The Lipkin–Meshkov–Glick model with 14 fermions: bounds from sums of squares

14 fermions occupy two 14-fold levels a distance 6 apart, in the multiplet of largest quasi-spin. They have the pair-scattering term −(S₊² + S₋²)/2, an exchange term 0.5 (S_x² + S_y²) and a one-body mixing −4 S_x. On the 15 states of S = 7, with [S_x, S_y] = iS_z,
H = −0.5 S_x² + 1.5 S_y² − 4 S_x + 6 S_z.
Bound the lowest eigenvalue E.

Bounds are rounded outwards (lower ones down, upper ones up). Gaps and percentages come from the printed numbers, unless stated otherwise.

A coherent state along the unit vector n has ⟨S_x²⟩ = 45.5 n_x² + 3.5, so ⟨H⟩ = −22.75 n_x² + 68.25 n_y² − 28 n_x + 42 n_z + 3.5. At n = (√0.7191, 0, −0.53), E ≤ −58.86. At the unrounded minimum the curvatures of ⟨H⟩/S are 9.377 and 30.73, so harmonic fluctuations would lower its −58.864 by (√30.73 − √9.377)²/4, to −60.403 (uncertified). With m the projection on the unrounded best n, the states m = 6 and 5 lie 20.1 and 38.0 above m = 7, and |⟨7|H|5⟩| ≈ 7.84. Mixing m ≥ 5 gives E ≤ −60.417, m ≥ 3 gives E ≤ −60.595 and m ≥ −1 gives E ≤ −60.624.

Berezin–Lieb. H is an integral over coherent-state projectors, which resolve the identity, of a function found by S_x → 8 n_x and S_x² → 8·8.5 n_x² − 4. So E is at least that function's minimum on the sphere. The function is −34 n_x² + 102 n_y² − 32 n_x + 48 n_z − 4. Adding 52.36 (n² − 1) and completing squares, E ≥ −4 − 52.36 − 16²/18.36 − 24²/52.36 ≥ −81.31.

Real squares. Adding 0.8 times the Casimir S_x² + S_y² + S_z² = 56 gives H + 44.8 = 0.3 S_x² + 2.3 S_y² + 0.8 S_z² − 4 S_x + 6 S_z. Completing each square, E ≥ −44.8 − 2²/0.3 − 3²/0.8 ≥ −69.39. Equality would need the sharp values S_x ≈ 6.67, S_y = 0 and S_z = −3.75, against ΔS_y ΔS_z ≥ |⟨S_x⟩|/2 ≈ 3.335.

Complex squares are positive too, and bring in the commutators:
A = 0.244 S_x − 0.267 iS_y − 1.3975, A†A = 0.059536 S_x² + 0.071289 S_y² − 0.68198 S_x + 0.065148 S_z + 1.95300625,
B = 0.744 S_z − 1.205 iS_y + 2.8665, B†B = 1.452025 S_y² + 0.553536 S_z² − 0.89652 S_x + 4.265352 S_z + 8.21682225.
With 0.744 times the Casimir,
H + 41.664 = 0.244 S_x² + 2.244 S_y² + 0.744 S_z² − 4 S_x + 6 S_z = A†A/0.244 + B†B/0.744 + r S_y² − 1.3975²/0.244 − 2.8665²/0.744,
where r = 2.244 − 0.267²/0.244 − 1.205²/0.744 ≈ 0.00019 > 0. So E ≥ −41.664 − 1.3975²/0.244 − 2.8665²/0.744 ≥ −60.713.

Diagonalization gives E ≤ −60.62515, which is about 1.76 below the best coherent state's −58.864. Gaps are shares of that 1.76. The ground state's unrounded moments give ⟨A†A/0.244⟩ ≈ 0.063, ⟨B†B/0.744⟩ ≈ 0.024 and ⟨r S_y²⟩ ≈ 0.00034. The harmonic estimate is too high by 13%. The best sums of squares of polynomials of degree d in the spin give these bounds, beside the (uncertified) moments of their dual solutions. Each row has its own certificate, which isn't printed, so d = 1 can beat the rounded squares above.
d | operators | E ≥ | gap | ⟨S_x²⟩ | ⟨S_y²⟩ | ⟨S_z²⟩ | ⟨S_x⟩ | ⟨S_z⟩ | time
1 | 4 | −60.71188 | 4.9% | 34.78 | 1.76 | 19.46 | 5.72 | −3.85 | 20 ms
2 | 9 | −60.62529 | 0.0080% | 35.00 | 1.83 | 19.17 | 5.72 | −3.83 | 70 ms
exact | – | −60.62516 | – | 35.00 | 1.83 | 19.17 | 5.72 | −3.83 | –

For other spins, with the linear terms multiplied by S/7, the energy, that scale and each method's gap are below. The row S = 7 uses the figures above, and the others unrounded ones.
S | E ≤ | scale | Berezin–Lieb | real squares | d = 1 | d = 2
7/2 | −14.46 | 0.929 | 1172% | 461% | 11% | 0.067%
7 | −60.62 | 1.76 | 1175% | 498% | 4.9% | 0.0080%
14 | −248.40 | 3.43 | 1175% | 517% | 2.4% | ≤0.01%
28 | −1005.76 | 6.76 | 1175% | 527% | 1.2% | ≤0.01%